Glauber dynamics of a lattice gas on the stack of kagome layers

Every site of the stack of kagome layers (each site has 4 in-plane bonds and 2 interlayer bonds) has a particle (●) or none (○). A configuration's weight has a factor 1/4 per in-plane bond with both ends occupied, 1/3 per interlayer bond with both ends occupied and 1/2 per particle. At rate 1 each site is redrawn given the rest. Bound the generator's least nonzero decay rate Δ, for all large periodic systems whose sides are multiples of 6 cells.

All bounds and ranges are rounded outwards (lower limits down, upper ones up). The percentage width comes from the printed bounds.

Dobrushin's bound. A one-site difference between two coupled copies heals at rate 1. It spreads to a neighbour no faster than its influence, the total variation by which it changes that neighbour's law. So Δ ≥ 1 − Σ influence. Throughout, outside neighbours are treated as independent, even if shared or adjacent, which only adds cases. A site's law, as one neighbour (the partner) changes, with one row for each value of its odds:
other neighbours | odds ●:○ without the partner | P(●) if the partner is ●, ○ | influence (decimals rounded up)
in-plane bond (largest only):
in-plane ●●○, interlayer ●○ | 1:96 | 1/385, 1/97 | 288/37345
in-plane ●●○, interlayer ○○ | 1:32 | 1/129, 1/33 | 32/1419
in-plane ●○○, interlayer ●● | 1:72 | 1/289, 1/73 | 216/21097
in-plane ●○○, interlayer ●○ | 1:24 | 1/97, 1/25 | 72/2425
in-plane ●○○, interlayer ○○ | 1:8 | 1/33, 1/9 | 8/99
in-plane ○○○, interlayer ●● | 1:18 | 1/73, 1/19 | 54/1387
in-plane ○○○, interlayer ●○ | 1:6 | 1/25, 1/7 | 18/175
in-plane ○○○, interlayer ○○ | 1:2 | 1/9, 1/3 | 2/9
interlayer bond (largest only):
in-plane ●●●○, interlayer ● | 1:384 | 1/1153, 1/385 | 0.0018
in-plane ●●●○, interlayer ○ | 1:128 | 1/385, 1/129 | 256/49665
in-plane ●●○○, interlayer ● | 1:96 | 1/289, 1/97 | 192/28033
in-plane ●●○○, interlayer ○ | 1:32 | 1/97, 1/33 | 64/3201
in-plane ●○○○, interlayer ● | 1:24 | 1/73, 1/25 | 48/1825
in-plane ●○○○, interlayer ○ | 1:8 | 1/25, 1/9 | 16/225
in-plane ○○○○, interlayer ● | 1:6 | 1/19, 1/7 | 12/133
in-plane ○○○○, interlayer ○ | 1:2 | 1/7, 1/3 | 4/21
Here 1 − (4·2/9 + 2·4/21) is −17/63, so it fails.

Pairs. Minus the generator is a sum H of projectors hₓ = 1 − (conditional average over site x), which commute unless adjacent, so H² ≥ H + Σ{h,h′} over bonds. Also {h,h′} ≥ −c(h + h′), with c the two sites' maximal correlation given the rest. The largest distinct values:
bond | their odds without each other | joint weights | c²
in-plane | 1:2, 1:2 | [[1,8], [8,16]] | 48²/(9·24·9·24) = 4/81
interlayer | 1:2, 1:2 | [[1,6], [6,12]] | 24²/(7·18·7·18) = 16/441
So the largest c on each bond equals the largest influence, and this gains nothing on Dobrushin.

The coefficient of h may depend on the other sites, which h leaves alone. An exact check shows {h,h′} + ah + a′h′ ≥ 0 with these a, listed by the site's odds without its partner, for partner ●, ○:
interlayer bond: 1:1536 → 0.735, 1.706; 1:512 → 0.014, 0.005; 1:384 → −0.023, 0.008; 1:128 → 0.041, 0.006; 1:96 → 0.091, 0.007; 1:32 → 0.154, 0.019; 1:24 → 0.196, 0.024; 1:8 → 0.309, 0.061; 1:6 → 0.388, 0.073; 1:2 → 0.494, 0.126
in-plane bond: 1:1152 → −0.276, 1.056; 1:384 → −0.203, 0.032; 1:128 → 0.224, 0.006; 1:288 → −0.034, 0.009; 1:96 → 0.276, 0.008; 1:32 → 0.297, 0.021; 1:72 → 0.354, 0.01; 1:24 → 0.366, 0.027; 1:8 → 0.414, 0.07; 1:18 → 0.486, 0.033; 1:6 → 0.494, 0.085; 1:2 → 0.576, 0.164
Over its bonds, a site's a add up, in some of the tightest cases, to 0.007 + 0.154 + 2·0.008 + 2·0.366 = 0.909 amid in-plane ●●○○, interlayer ●○; 2·0.019 + 2·0.021 + 2·0.414 = 0.908 amid in-plane ●●○○, interlayer ○○; 0.024 + 0.309 + 3·0.027 + 0.494 = 0.908 amid in-plane ●○○○, interlayer ●○; 2·0.061 + 3·0.07 + 0.576 = 0.908 amid in-plane ●○○○, interlayer ○○; 2·0.388 + 4·0.033 = 0.908 amid in-plane ○○○○, interlayer ●●; 0.073 + 0.494 + 4·0.085 = 0.907 amid in-plane ○○○○, interlayer ●○; 2·0.126 + 4·0.164 = 0.908 amid in-plane ○○○○, interlayer ○○. The largest possible sum is 0.909, so Δ ≥ 0.091.

Clusters. A semidefinite program shares the products in H² among the bonds and the connected sets of k sites, so that each set's Σb{h,h′} + Σah is ≥ 0 for every boundary. Then Δ ≥ 1 − Σa, summed over the sets that contain a site.
k | shapes | boundary cases | Δ ≥ (each a constant) | Δ ≥ (each a depends on the neighbours) | unknowns in the latter | seconds
2 | 2 | 133 | fails (≈ −0.27) | 0.0954 | 44 | 0.09
3 | 4 | 2235 | 0.205 | 0.351 | 241 | 6
Without the positive products of non-neighbours, k = 3 gives 0.345.

Upper bound. Δ ≤ ⟨H²⟩/⟨H⟩ for any test function. Take Σεₓuₓ, with u = 1, 0 on ●, ○ and ε having phases in multiples of π/3 whose differences have mean cosine −1/2 on in-plane bonds and −1 on interlayer bonds (averaging over the pattern's symmetric images gives every such bond that mean). With dₓ = hₓuₓ, the ratio is 1 + 2Σ_bonds Re(ε*ε′)⟨dd′⟩/Σ_sites |ε|²⟨d²⟩. Each average lies between its extremes over all boundary conditions of a surrounding patch:
patch | ⟨d²⟩ | ⟨dd′⟩ in-plane | ⟨dd′⟩ interlayer | Δ ≤
12 sites (0.03 s) | 0.08 to 0.216 | 0.0089 to 0.0412 | 0.0073 to 0.0356 | 0.850
14 sites (0.05 s) | 0.08 to 0.21 | 0.009 to 0.0404 | 0.0074 to 0.0351 | 0.844
20 sites (0.9 s) | 0.08 to 0.177 | 0.009 to 0.0365 | 0.0074 to 0.0322 | 0.815
Per cell, the last is 1 + (−6·0.009 − 6·0.0074)/(3·0.177). So 0.351 ≤ Δ ≤ 0.815, a width of 57% of the upper bound.